A one-dimensional mixture of two Bose gases and one Fermi gas with contact repulsion

Spinless particles fill an infinite line, with ħ = 1, total density 1 and pair potentials λc δ(x − x′). We bound the ground-state energy per particle, E, at λ = 0.05, 0.2, 1 and 5.

Species | Density | Mass | c with A | c with B | c with C
A (boson) | 0.4 | 1 | 6 | 6 | 1
B (boson) | 0.2 | 1 | 6 | 8 | 3
C (fermion) | 0.4 | 4 | 1 | 3 | –

Bounds on E and e(γ) are rounded outwards (lower ones down, upper ones up). Gaps come from the printed numbers.

A Lieb–Liniger gas of density n, inverse mass μ and coupling g has the energy density μn³e(γ)/2, with γ = g/(μn). Here e rises from γ at weak coupling to π²/3, and is enclosed from its integral equation, at the unrounded γ. The lowest state of any symmetry is bosonic, so this is a lower bound for any set of species that share μ and g. Split H into such pieces, where the μ's of those that hold a species add to at most its 1/mass, and the g's of those that hold a pair to at most its λc. The pieces' energies add to a lower bound. Like fermions never meet, so their coupling counts as ∞.

λ | Piece | n | μ | g | γ | e(γ) ≥ | Energy
0.05 | ABC | 1 | 0.037 | 0.05 | 1.35 | 0.80009 | 0.01480
0.05 | AB | 0.6 | 0.933 | 0.25 | 0.447 | 0.33272 | 0.03353
0.05 | BC | 0.6 | 0.0294 | 0.1 | 5.67 | 1.8722 | 0.00594
0.05 | C | 0.4 | 0.1836 | ∞ | ∞ | 3.2898 | 0.01933
So E ≥ 0.0736.
0.2 | ABC | 1 | 0.12 | 0.2 | 1.67 | 0.9283 | 0.0557
0.2 | AB | 0.6 | 0.8 | 0.994 | 2.07 | 1.074 | 0.0928
0.2 | BC | 0.6 | 0.08 | 0.4 | 8.33 | 2.177 | 0.0188
0.2 | A | 0.4 | 0.08 | 0.006 | 0.188 | 0.1553 | 0.0004
0.2 | C | 0.4 | 0.05 | ∞ | ∞ | 3.289 | 0.0053
So E ≥ 0.173. Unused coupling: AB 0.006, BB 0.006.
1 | ABC | 1 | 0.249 | 1 | 4.02 | 1.587 | 0.1976
1 | AB | 0.6 | 0.75 | 5 | 11.1 | 2.383 | 0.1930
1 | BC | 0.6 | 0.001 | 2 | 3330 | 3.285 | 0.0004
So E ≥ 0.391.
5 | ABC | 1 | 0.25 | 5 | 20.0 | 2.724 | 0.3405
5 | AB | 0.6 | 0.75 | 25 | 55.6 | 3.065 | 0.2483
So E ≥ 0.588. Unused coupling: BB 10, BC 10.

From above, a group of species shares one Lieb–Liniger wavefunction, with μ averaged over its particles and g over its pairs. Groups that overlap are independent, and add the mean field λc n n′ for each two of their species. Separate domains divide the line; n is then the density inside one, and its energy is weighted by its share.

λ | Group | Domain (share) | n | μ | g | γ | e(γ) ≤ | Energy
0.05 | AB | 1 (1) | 0.6 | 1 | 14/45 | 0.519 | 0.3774 | 0.04076
0.05 | C | 1 (1) | 0.4 | 0.25 | ∞ | ∞ | 3.290 | 0.02632
Mean field adds 0.02000, so E ≤ 0.0871.
0.2 | A | 1 (0.73) | 40/73 | 1 | 1.2 | 2.19 | 1.115 | 0.0670
0.2 | C | 1 (0.73) | 40/73 | 0.25 | ∞ | ∞ | 3.290 | 0.0494
0.2 | B | 2 (0.27) | 20/27 | 1 | 1.6 | 2.16 | 1.105 | 0.0606
Mean field adds 0.0438, so E ≤ 0.221.
1 | A | 1 (0.72) | 5/9 | 1 | 6 | 10.8 | 2.365 | 0.1460
1 | C | 1 (0.72) | 5/9 | 0.25 | ∞ | ∞ | 3.290 | 0.0508
1 | B | 2 (0.28) | 5/7 | 1 | 8 | 11.2 | 2.390 | 0.1219
Mean field adds 0.2222, so E ≤ 0.541.
5 | AB | 1 (0.69) | 20/23 | 1 | 280/9 | 35.8 | 2.952 | 0.6696
5 | C | 2 (0.31) | 40/31 | 0.25 | ∞ | ∞ | 3.290 | 0.2739
So E ≤ 0.944.

Method | λ = 0.05 | λ = 0.2 | λ = 1 | λ = 5
E ≥, pieces of one species (0.02 s per λ) | 0.0468 | 0.078 | 0.120 | 0.139
E ≥, pieces of up to two species (0.05 s) | 0.0693 | 0.158 | 0.327 | 0.431
E ≥, pieces of up to three species (0.06 s) | 0.0736 | 0.173 | 0.391 | 0.588
E ≤, all independent | 0.0909 | 0.255 | 1.001 | 4.540
E ≤, one group | 1.1515 | 1.152 | 1.152 | 1.152
E ≤, all apart | 0.1932 | 0.394 | 0.741 | 0.948
E ≤, best grouping | 0.0871 | 0.221 | 0.541 | 0.944
best gap/upper bound | 15% | 22% | 28% | 38%